A characteristic polynomial for the spin-1/2 XXZ model on a triangular prism

The bonds ⟨ij⟩ are 1–2, 1–3, 1–4, 2–3, 2–5, 3–6, 4–5, 4–6, 5–6. H = Σ J [Δ SᵢᶻSⱼᶻ − SᵢˣSⱼˣ − SᵢʸSⱼʸ], in the sector whose total Sᶻ is N below its maximum. Enclose the lowest eigenvalue E₀ for
  (a) N = 3; J = 8 on 1–4, 2–5, 3–6 and 4 elsewhere; Δ = 4
  (b) N = 3; J = 4; Δ = 3
  (c) N = 3; J = 4; Δ = 4
  (d) N = 3; J = 8 on 1–4, 2–5, 3–6 and 4 elsewhere; Δ = 1/2

Bounds are rounded outwards (lower ones down, upper ones up). Percentages come from the rounded numbers as printed.

(a) No off-diagonal element is positive, so by Perron–Frobenius some ground state is nonnegative and has every symmetry. Up to the site permutations (1 5 3 4 2 6) and (1 2)(4 5), and flipping all spins, the amplitudes (with their weights) are ψ₁ on ↓↓↓↑↑↑ (2), ψ₂ on ↓↓↑↓↑↑ (12), ψ₃ on ↓↓↑↑↑↓ (6). The weight w counts the configurations that share an amplitude. H is symmetric for the squared norm Σ wψ², and ⟨H⟩ = Σ wψ(Hψ)/Σ wψ². On the amplitudes, H acts as
  (Hψ)₁ = −12ψ₃
  (Hψ)₂ = −8ψ₂ − 4ψ₃
  (Hψ)₃ = −4ψ₁ − 8ψ₂ − 40ψ₃
The sums of the principal minors, size by size, are −8 − 40 = −48; −48 + 288 = 240; 384. So q(x) = det(x − H) = x³ + 48x² + 240x − 384.

Expand about a whole number just below the spectrum: q(−43 + u) = u³ − 81u² + 1659u − 1459. The roots u are real because H is Hermitian, and positive because the signs alternate. With cₖ the coefficient of uᵏ, Σ 1/u = −c₁/c₀ and Σ 1/u² = (c₁² − 2c₀c₂)/c₀², and each sum exceeds the term of the lowest root. Σ 1/u = 1659/1459 gives E₀ ≥ −42.1206 (Newton's step), and Σ 1/u² = (1659² − 2·1459·81)/1459² gives E₀ ≥ −43 + 1459/√2515923 ≥ −42.0802. The quotient of the sums is a weighted mean of the roots, so E₀ ≤ −43 + 1659·1459/2515923 ≤ −42.0379. The trial state ψ = (2, 1, 8) has Hψ = (−96, −40, −336) and ⟨H⟩ = (−384 − 480 − 16128)/(8 + 12 + 384) = −4248/101 ≤ −42.0594.

Hence −42.0802 ≤ E₀ ≤ −42.0594, a gap of 0.21% of the trial energy's depth below the best unsymmetrized configuration (at −32). Numerically (uncertified) E₀ ≈ −42.0797, so the upper bound has 98% of the slack.

(b) Now
  (Hψ)₁ = 9ψ₁ − 6ψ₃
  (Hψ)₂ = −9ψ₂ − 4ψ₃
  (Hψ)₃ = −2ψ₁ − 8ψ₂ − 19ψ₃
The minors add to 9 − 9 − 19 = −19; −81 − 183 + 139 = −125; 1359. So q(x) = x³ + 19x² − 125x − 1359.

Now q(−22 + u) = u³ − 47u² + 491u − 61. Σ 1/u = 491/61 gives E₀ ≥ −21.8758, and Σ 1/u² = (491² − 2·61·47)/61² gives E₀ ≥ −22 + 61/√235347 ≥ −21.8743. Their quotient gives E₀ ≤ −22 + 491·61/235347 ≤ −21.8727. The trial state ψ = (2, 3, 10) has Hψ = (−42, −67, −218) and ⟨H⟩ = (−168 − 2412 − 13080)/(8 + 108 + 600) = −3915/179 ≤ −21.8715.

Hence −21.8743 ≤ E₀ ≤ −21.8727, a gap of 0.023% of the upper bound's depth below the best unsymmetrized configuration (at −15). Numerically E₀ ≈ −21.87425, so the upper bound has 97% of the slack.

(c) Now
  (Hψ)₁ = 12ψ₁ − 6ψ₃
  (Hψ)₂ = −10ψ₂ − 4ψ₃
  (Hψ)₃ = −2ψ₁ − 8ψ₂ − 24ψ₃
The minors add to 12 − 10 − 24 = −22; −120 − 300 + 208 = −212; 2616. So q(x) = x³ + 22x² − 212x − 2616.

Now q(−27 + u) = u³ − 59u² + 787u − 537. Σ 1/u = 787/537 gives E₀ ≥ −26.3177, and Σ 1/u² = (787² − 2·537·59)/537² gives E₀ ≥ −27 + 537/√556003 ≥ −26.2799. Their quotient gives E₀ ≤ −27 + 787·537/556003 ≤ −26.2398. The trial state ψ = (2, 3, 12) has Hψ = (−48, −78, −316) and ⟨H⟩ = (−192 − 2808 − 22752)/(8 + 108 + 864) = −6438/245 ≤ −26.2775.

Hence −26.2799 ≤ E₀ ≤ −26.2775, a gap of 0.038% of the trial energy's depth below the best unsymmetrized configuration (at −20). Numerically E₀ ≈ −26.27919, so the upper bound has 70% of the slack.

(d) Now
  (Hψ)₁ = −12ψ₃
  (Hψ)₂ = −8ψ₂ − 4ψ₃
  (Hψ)₃ = −4ψ₁ − 8ψ₂ − 12ψ₃
The minors add to −8 − 12 = −20; −48 + 64 = 16; 384. So q(x) = x³ + 20x² + 16x − 384.

Now q(−18 + u) = u³ − 34u² + 268u − 24. Σ 1/u = 67/6 gives E₀ ≥ −17.9105, and Σ 1/u² = (268² − 2·24·34)/24² gives E₀ ≥ −18 + 24/√70192 ≥ −17.9095. Their quotient gives E₀ ≤ −18 + 268·24/70192 ≤ −17.9083. The trial state ψ = (5, 3, 7) has Hψ = (−84, −52, −128) and ⟨H⟩ = (−840 − 1872 − 5376)/(50 + 108 + 294) = −2022/113 ≤ −17.8938.

Hence −17.9095 ≤ E₀ ≤ −17.9083, a gap of 0.0086% of the upper bound's depth below the best unsymmetrized configuration (at −4). Numerically E₀ ≈ −17.90941, so the upper bound has 93% of the slack.